Ground-space overlaps and the gap of a qutrit chain with a matrix-product ground state

On an infinite chain with the states |0⟩, |1⟩, |2⟩, Ω has amplitudes ⋯A(s₁)A(s₂)⋯, where
A(0) = [[0,1,0], [0,0,1], [0,0,0]]
A(1) = [[0,0,0], [0,2,0], [0,0,0]]
A(2) = [[0,0,0], [1,0,0], [0,2,0]]
In H = Σhᵢ, each h projects 3 adjacent sites on the kernel of their density matrix in Ω. Bound the bulk gap Δ.

All bounds are rounded outwards (lower ones down, upper ones up). Percentages come from the printed bounds.

The entries of A(s₁)A(s₂)A(s₃) give the 3-site states that occur in Ω:
(1,1): 2|012⟩
(1,2): 2|002⟩ + 4|011⟩ + |020⟩
(1,3): 2|010⟩
(2,1): 2|022⟩ + 4|112⟩ + |202⟩
(2,2): 4|021⟩ + 4|102⟩ + 8|111⟩ + 2|120⟩ + 2|201⟩
(2,3): 2|020⟩ + 4|110⟩ + |200⟩
(3,1): 4|212⟩
(3,2): 4|202⟩ + 8|211⟩ + 2|220⟩
(3,3): 4|210⟩
They span 9 of 27 dimensions. Products of length 2 span all 3×3 matrices and 3 sites have exactly 9 zero-energy states. So on any longer stretch those differ only by their end indices, and Ω is the infinite chain's only one.

Lower bounds. Let εₘ be the least nonzero level of m consecutive terms with open ends. Terms more than 2 apart commute, so their products are ≥ 0, and ‖h‖ ≤ 1. Squaring the block and adding its translates, as Knabe did, then gives Δ ≥ (mεₘ − 2²)/(m − 2). Gosset and Mozgunov's weights j(m + 1 − j) on the terms give (49/36)(ε₆ − 39/49) at m = 6. A semidefinite program also finds a γ for which H² − γH splits into positive m-term pieces and positive distant products, so Δ ≥ γ.
m | largest matrix | εₘ ≥ | Knabe | Gosset–Mozgunov | unknowns in the program | γ | seconds
3 | 29 | 0.9046 | none | none | 228 | 0.8386 | 0.3
4 | 87 | 0.9125 | none | none | 1714 | 0.84053 | 2
5 | 181 | 0.8764 | 0.127 | none | – | not run | 0.2
6 | 543 | 0.8816 | 0.3224 | 0.116 | – | not run | 0.9

The transfer map E(X) = ΣA(s)XA(s)ᵀ is [[0,1,0], [1,4,1], [0,4,0]] on X₁₁,X₂₂,X₃₃, [[0,1], [2,0]] on X₁₂,X₂₃ (likewise transposed) and 0 on X₁₃ (likewise transposed). From (x + 1)x³(x − 5)(x² − 2)² = 0 its top eigenvalue is λ = 5, with left eigenvector L = diag(1, 5, 1) and right R = diag(1, 5, 4). The next in modulus is 1.414, so the correlation length is 0.792.

Inner products of n-site ground states are entries of Eⁿ, here block by block:
E²: [[1,4,1], [4,21,4], [4,16,4]]; [[2,0], [0,2]]; 0
E³: [[4,21,4], [21,104,21], [16,84,16]]; [[0,2], [4,0]]; 0
They fix δ = ‖G_XY G_YZ − G_XYZ‖, where G projects on the zero-energy states of adjacent stretches X, Y, Z. Following Fannes, Nachtergaele and Werner, cover the chain by blocks XY of m terms, s = |X| = |Z| sites apart. Each is at least εₘ(1 − G), and those projectors add up to an operator with gap at least 1 − 2δ. Averaging over the s placements gives Δ ≥ (s/m)εₘ(1 − 2δ):
3+2+3 sites: δ ≤ 0.0806, Δ ≥ (3/3)·0.9046·0.8388 ≥ 0.758
3+3+3 sites: δ ≤ 0.0807, Δ ≥ (3/4)·0.9125·0.8386 ≥ 0.573
4+3+4 sites: δ ≤ 0.0801, Δ ≥ (4/5)·0.8764·0.8398 ≥ 0.588
4+4+4 sites: δ ≤ 0.00643, Δ ≥ (4/6)·0.8816·0.98714 ≥ 0.580
Nachtergaele's martingale method instead sorts an excitation by the leftmost site Z at which it leaves the ground space. If YZ has n sites and m terms, X is infinite and δ√n < 1, then Δ ≥ εₘ(1 − δ√n)²/m:
∞+4+1 sites: δ ≤ 0.00701, δ√5 ≤ 0.016, Δ ≥ 0.9046·0.984²/3 ≥ 0.291
∞+5+1 sites: δ ≤ 0.00701, δ√6 ≤ 0.018, Δ ≥ 0.9125·0.982²/4 ≥ 0.219
∞+6+1 sites: δ ≤ 0.000561, δ√7 ≤ 0.002, Δ ≥ 0.8764·0.998²/5 ≥ 0.174
∞+7+1 sites: δ ≤ 0.000561, δ√8 ≤ 0.002, Δ ≥ 0.8816·0.998²/6 ≥ 0.146

One site has density matrix [[1,0,0], [0,4,0], [0,0,1]]/6. A single mode Σₓe^(ikx)(Oₓ − ⟨O⟩)Ω is orthogonal to Ω, so Δ is at most its energy f/S, where f and S are the Fourier sums over all x of ⟨O₀†HOₓ⟩ and of the connected Cₓ = ⟨O₀†Oₓ⟩. Leaving out each O that repeats a bound:
O | ⟨O⟩ | C₀, C₁, C₂ | f | k | S | Δ ≤
|0⟩⟨0| | 1/6 | 5/36, −101/4500, −19/22500 | 0.278 − 0.0560 cos k − (8/975) cos 2k | π | 109/600 | 1.80
|0⟩⟨1| | 0 | 2/3, 0, 4/75 | 0.658 | 0 | 18/23 | 0.841
|0⟩⟨2| | 0 | 1/6, 1/15, 0 | 0.331 + 0.265 cos k | 0 | 3/10 | 1.99
|1⟩⟨0| | 0 | 1/6, 0, 4/75 | 0.237 + 0.0858 cos 2k | 0 | 13/46 | 1.15
|1⟩⟨1| | 2/3 | 2/9, 4/45, −4/225 | 0.478 + 0.427 cos k − (2/39) cos 2k | 2π/3 | 10/63 | 1.83
Optimizing a plane wave of one tensor that replaces the A's on 1, 2, 3, 4 sites (18, 54, 162, 486 parameters, 2 s) gives Δ ≤ 0.84095, 0.84095, 0.84091, 0.84091 at k = 0.

So 0.84053 ≤ Δ ≤ 0.84091, a width of 0.045% of the upper bound. Overlapping blocks reach 90% of the upper bound, and the martingale method 35%.